The transverse-field Ising model on a square prism with all its sides capped, at Γ = 3

With Pauli matrices on 12 sites, H = C − Γ Σ Xᵢ and C = Σ J ZᵢZⱼ over 28 bonds:
J = 1 on 1–5, 1–9, 1–12, 2–6, 2–9, 2–10, 3–7, 3–10, 3–11, 4–8, 4–11, 4–12, 5–9, 5–12, 6–9, 6–10, 7–10, 7–11, 8–11, 8–12
J = −1 on 1–2, 1–4, 2–3, 3–4, 5–6, 5–8, 6–7, 7–8
Bound the lowest energy E₀.

Bounds are rounded outwards (lower ones down, upper ones up), and the values g(b) are rounded down before they are summed. Errors come from the printed bounds.

C is least, −20, in 2 configurations, such as {1…8} down, which frustrates 1–5, 2–6, 3–7, 4–8. So −20 − 12×3 = −56 ≤ E₀ ≤ −36, the energy with every X = 1. Give each site half of its bonds' energy, of size at most ½Σ|J|. Xᵢ anticommutes with that, so E₀ ≥ −4×√(3² + 2²) − 8×√(3² + 2.5²) ≥ −45.664.

No off-diagonal element is positive, so E₀ ≥ min Hψ/ψ over configurations, for any ψ > 0 (Barta). Take ψ = r^(C/2) with r = 0.851. If flipping site i raises C by 2bᵢ, then Hψ/ψ = Σ g(bᵢ) with g(b) = −b/2 − 3×0.851ᵇ, which is at least −3.839 at b = 5, −3.574 at 4, −3.349 at 3, −3.173 at 2, −3.053 at 1, −3 at 0, −3.026 at −1, −3.143 at −2, −3.368 at −3, −3.721 at −4, −4.222 at −5. The worst configuration at each value of C:
C | configurations | down spins of the worst | Hψ/ψ
−20 | 2 | {1…8} | 4g(4) + 8g(3) ≥ −41.088
−14 | 16 | {1…7} | g(5) + 2g(4) + 4g(3) + 2g(2) + 2g(1) + g(−3) ≥ −40.203
−12 | 72 | {1…9} | 3g(4) + 4g(3) + 4g(1) + g(−4) ≥ −40.051
−10 | 96 | {1…5} | 3g(5) + g(3) + 2g(2) + g(1) + 2g(0) + 3g(−1) ≥ −39.343
−8 | 128 | {1…5,7} | 2g(5) + 2g(3) + 4g(2) + 2g(−1) + 2g(−3) ≥ −39.856
−6 | 368 | {1…7,9} | g(5) + g(4) + g(3) + 2g(2) + 4g(1) + g(−1) + g(−3) + g(−4) ≥ −39.435
−4 | 572 | {1,2,3,5,6,7} | 2g(4) + 2g(3) + 4g(1) + 2g(0) + 2g(−5) ≥ −40.502
−2 | 576 | {1,2,3,5,6} | g(4) + 2g(3) + g(2) + 3g(1) + g(0) + g(−1) + g(−2) + g(−3) + g(−5) ≥ −39.363
0 | 512 | {1,2,3,5} | g(5) + g(3) + g(2) + 2g(1) + 2g(0) + 2g(−1) + g(−2) + g(−3) + g(−5) ≥ −39.252
2 | 496 | {1,2,3,5,7} | g(5) + 2g(2) + 2g(1) + 2g(0) + 2g(−1) + g(−3) + 2g(−5) ≥ −40.155
4 | 552 | {1,2,3,5,6,7,9} | g(4) + 4g(1) + 2g(0) + 2g(−1) + g(−4) + 2g(−5) ≥ −40.003
6 | 352 | {1,2,3,5,7,9} | g(3) + g(2) + g(1) + 2g(0) + 3g(−1) + g(−2) + g(−3) + 2g(−5) ≥ −39.608
8 | 128 | {1,3} | 4g(1) + 2g(−1) + 4g(−2) + 2g(−5) ≥ −39.28
10 | 144 | {1,3,5} | 2g(1) + 2g(0) + 2g(−1) + 2g(−2) + 2g(−3) + 2g(−5) ≥ −39.624
12 | 82 | {1,3,5,7} | 4g(0) + 4g(−1) + 4g(−5) ≥ −40.992
So Barta's bound is E₀ ≥ −41.088.

The eigenvector certifies −38.43603 ≤ E₀ ≤ −38.43602. It has mean X ≈ 0.92, and weight ≈ 0.019 on the 2 minima of C. Optimized Barta and Rayleigh bounds, with sizes counted after symmetry, and errors from that upper end relative to the 2.43602 that it gains below −36:
  log ψ ∝ C (1 parameter): −41.054 (107%) and −38.355 (3.3%)
  a weight per bond (3 parameters): −40.026 (65%) and −38.378 (2.4%)
  + ZᵢZⱼ at distance 2 (7 parameters): −38.906 (19%) and −38.4341 (0.079%)
  + all ZᵢZⱼ (9 parameters): −38.732 (12%) and −38.4349 (0.046%)
  + any function of each bᵢ (14 parameters): −38.559 (5.0%) and −38.43569 (0.014%)
Minimizing ⟨H⟩ subject only to ⟨O†O⟩ ≥ 0 needs no enumeration. It gives −38.605 (6.9%; 29 moments) with O spanned by 1 and single Paulis, −38.605 (6.9%; 72 moments) with bond ZZ too and −38.4424 (0.26%; 520 moments, 2 s) with all bond strings.

The two simple lower bounds at other fields, each retuned, with wC shared out among the sites and the rest bounded by C's minimum:
Γ | w | anticommutation ≥ | r | Barta ≥ | E₀ ≤
0.25 | 0.1 | −22.11 | 0.51 | −20.34 | −20.11
1 | 0.45 | −28.43 | 0.6893 | −23.53 | −21.85
10 | 1 | −123.26 | 0.951 | −121.53 | −120.70